A conformal image of the disc, of degree 6

The region is the image of |z| < 1 under f = z + z²/2 + z³/3 + z⁴/4 + z⁵/10 + z⁶/12. Bound the lowest eigenvalue λ of the continuum −∇² with a hard wall.

Bounds are rounded outwards (lower ones down, upper ones up). Gaps and percentages come from the printed bounds.

Here f′ = 1 + z + z² + z³ + z⁴/2 + z⁵/2. As (1 − z)f′ = 1 − z⁴/2 − z⁶/2 has a positive real part, f is close-to-convex and so one-to-one (Kaplan). Pulled back to the disc, with z = r exp(iθ), the problem is −∇²ψ = λ|f′|²ψ. The area is π(1 + 1/2 + 1/3 + 1/4 + 1/20 + 1/24) ≤ 2.17500π, so with j = 2.4048255…, Faber–Krahn gives λ ≥ j²/2.17500 ≥ 2.658. The trial state 1 − r² gives λ ≤ 1/(1/6 + 1/24 + 1/60 + 1/120 + 1/840 + 1/1344) ≤ 4.251. The torsion function solves −∇²w₁ = |f′|² term by term:

source | term of w₁ | ∫source×w₁/π
1 | (1 − r²)/4 | 57/280
r² | (1 − r⁴)/16 | 0.07238
r⁴ | (1 − r⁶)/36 | 0.03768
r⁶ | (1 − r⁸)/64 | 0.02325
r⁸/4 | (1 − r¹⁰)/400 | 0.00395
r¹⁰/4 | (1 − r¹²)/576 | 0.00287
2r × cos θ | (r − r³)/4 × cos θ | 271/3360
2r³ × cos θ | (r − r⁵)/12 × cos θ | 0.04214
2r⁵ × cos θ | (r − r⁷)/24 × cos θ | 0.02605
r⁷ × cos θ | (r − r⁹)/80 × cos θ | 0.00887
r⁹/2 × cos θ | (r − r¹¹)/240 × cos θ | 0.00322
2r² × cos 2θ | (r² − r⁴)/6 × cos 2θ | 17/630
2r⁴ × cos 2θ | (r² − r⁶)/16 × cos 2θ | 149/8960
r⁶ × cos 2θ | (r² − r⁸)/60 × cos 2θ | 0.00565
r⁸ × cos 2θ | (r² − r¹⁰)/96 × cos 2θ | 0.00410
2r³ × cos 3θ | (r³ − r⁵)/8 × cos 3θ | 11/1120
r⁵ × cos 3θ | (r³ − r⁷)/40 × cos 3θ | 0.00332
r⁷ × cos 3θ | (r³ − r⁹)/72 × cos 3θ | 0.00239
r⁴ × cos 4θ | (r⁴ − r⁶)/20 × cos 4θ | 1/700
r⁶ × cos 4θ | (r⁴ − r⁸)/48 × cos 4θ | 0.00103
r⁵ × cos 5θ | (r⁵ − r⁷)/24 × cos 5θ | 1/2016

The last column adds up to m₁ ≤ 0.57649. The disc with the same torsional rigidity πm₁ has a lower level (Kohler-Jobin), so λ ≥ j²/√(8m₁) ≥ 2.6929. Iterate −∇²wₙ₊₁ = |f′|²wₙ exactly, with mₙ = ∫|f′|²wₙ/π and m₀ = area/π. Then wₙ has the energy m₂ₙ₋₁/m₂ₙ, an upper bound, and the variance m₂ₙ₋₂/m₂ₙ − (m₂ₙ₋₁/m₂ₙ)². From below, Payne–Rayner's (∫ψ)² ≥ (4π/λ)∫ψ² gives λ²ⁿ⁺¹ ≥ 4/m₂ₙ, and Temple can use λ₂ ≥ 5.31, twice Faber–Krahn's bound (Krahn–Szegő).

n | m₂ₙ₋₁ | m₂ₙ | variance | Payne–Rayner | Temple | upper | Temple's gap/upper | time so far
1 | 0.57648466 | 0.20513776 | 2.705 | 2.6915 | 1.728 | 2.811 | 39% | 4 ms
2 | 0.075356036 | 0.027825116 | 0.038 | 2.7010 | 2.693 | 2.7083 | 0.56% | 20 ms
3 | 0.010284030 | 0.0038016008 | 0.0013 | 2.7022 | 2.70468 | 2.705185 | 0.019% | 70 ms

The best mixtures of the first two, three and four iterates put λ in [2.6985, 2.7056], [2.705053, 2.705072] and [2.705070, 2.705071]. Against the last upper bound, Faber–Krahn is 1.7% too low, and Kohler-Jobin 0.45%.